Moment bounds for a linear bridge between formally e_g² and e_g³ ions

The cluster has five orbitals and seven electrons, with model parameters in eV:
- ions A and B: orbitals z² and x²−y² at ε = −7.5, with z² raised by 1; U = 4, J = 0.6
- ligand L: orbital z at ε = 0; no interaction
Each atom has Σ εᵢnᵢ + U Σ nᵢ↑nᵢ↓, plus Kanamori's (U − 5J/2)nᵢnⱼ − 2J Sᵢ·Sⱼ + J(c†ᵢ↑c†ᵢ↓cⱼ↓cⱼ↑ + h.c.) for each pair of its orbitals. The hopping −t Σσ (c†ᵢσ cⱼσ + h.c.) has t = 0.8 for A(z²)–L(z) and B(z²)–L(z).

E(S) is this finite model's lowest energy with total spin S, measured from −25 eV, the rounded minimum without hopping. Do high-degree operators on single atoms or bilinears between atoms give the better lower bound?

Bounds are rounded outwards (lower ones down, upper ones up). Gaps and percentages come from the printed numbers, and those marked ≤ are rounded up.

Writing n(s) for n electrons with spin s, the interacting atoms have these lowest energies at and near their fillings:
- A and B: 2(0) at −11.166; 2(1) at −11.8; 3(1/2) at −12.5; 4(0) at −10

Without hopping, a lowest state has 3(1/2) on A, 1(1/2) on L and 3(1/2) on B, at −12.5 − 12.5. With it, numerical eigenvectors give E(1/2) ≤ −1.30828 and E(3/2) ≤ −0.08480. For certified lower bounds we minimize ⟨H⟩ over symmetric moments that make ⟨X†Y⟩ positive semidefinite for X and Y in one list for the whole cluster, in a state annihilated by Σnᵢ − 7, by the total Sᶻ − S and S⁺, and by operators that lead to an impossible sector. The list always has 1, c, c† and the bilinears within each atom.

One route adds the bilinears between atoms, which gives the D, Q and G conditions. The other makes each interacting atom's density matrix positive, and adds the spin-½ parts of its cubic operators c†cc and quintic ones c†c†ccc, with adjoints, in which just one orbital, a hopping one, appears an odd number of times. For example, with A's orbitals numbered in order, the commutator of c₁↑ with that atom's energy is −6.5c₁↑ + 4n₁↓c₁↑ + 2.2n₂↑c₁↑ + 2.8n₂↓c₁↑ − 0.6S⁻₂c₁↓ + 0.6c†₁↓c₂↓c₂↑. Spin dressing adds Sᶻc↑ + S⁻c↓, with an ion's spin and another atom's hopping electron.

constraints | moments for each S | seconds | E(1/2) ≥ | E(3/2) ≥ | gap/|E(1/2)|
atomic density matrices | 52, 52 | 0.1 | −2.263 | −0.292 | 73%
those + cubic | 88, 88 | 0.4 | −1.436 | −0.1479 | 9.8%
those + cubic + quintic | 156, 156 | 0.5 | −1.436 | −0.1479 | 9.8%
DQG | 91, 91 | 0.2 | −1.30829 | −0.08481 | ≤0.01%
DQG + atomic density matrices | 96, 96 | 0.5 | −1.30829 | −0.08481 | ≤0.01%
both routes | 184, 184 | 0.7 | −1.30829 | −0.08481 | ≤0.01%
both + spin dressing | 229, 229 | 0.9 | −1.30829 | −0.08481 | ≤0.01%

For the doublet, which hopping takes down to −1.31 eV, DQG ends within 0.01 meV, while the atomic route leaves 127.72 meV. The trial states put the quartet 1223.48 meV above the doublet, and the table proves at least 1223.47 meV. These are some uncertified optimal moments for S = 1/2, each rounded on its own, where a hop is Σσ (c†c + h.c.).

mean of | first row | with cubic | DQG | last row | trial state, symmetrized
electrons in A(z²) | 1.000 | 0.963 | 0.952 | 0.952 | 0.952
electrons in A(x²−y²) | 2.000 | 1.998 | 1.996 | 1.996 | 1.996
electrons in L(z) | 1.000 | 1.078 | 1.103 | 1.103 | 1.103
spin squared on A | 0.750 | 0.646 | 0.622 | 0.622 | 0.622
hop A(z²)–L(z) | 1.414 | 1.207 | 1.195 | 1.195 | 1.195
spin product of A and B | −0.00009 | 0.018 | 0.168 | 0.168 | 0.168

Scaling every hopping changes the comparison as follows, leaving out rows with a trial energy above −0.005 eV.

S | factor | E(S) ≤ | with cubic | gap | DQG | gap
1/2 | 0.25 | −0.12563 | −0.1607 | 28% | −0.12564 | ≤0.01%
1/2 | 0.5 | −0.43779 | −0.5228 | 19% | −0.43780 | ≤0.01%
1/2 | 2 | −3.35801 | −3.480 | 3.6% | −3.35802 | ≤0.01%
1/2 | 4 | −7.73835 | −7.8212 | 1.1% | −7.73836 | ≤0.01%
3/2 | 2 | −1.10838 | −1.10861 | 0.021% | −1.10839 | ≤0.01%
3/2 | 4 | −3.27599 | −3.3027 | 0.82% | −3.27600 | ≤0.01%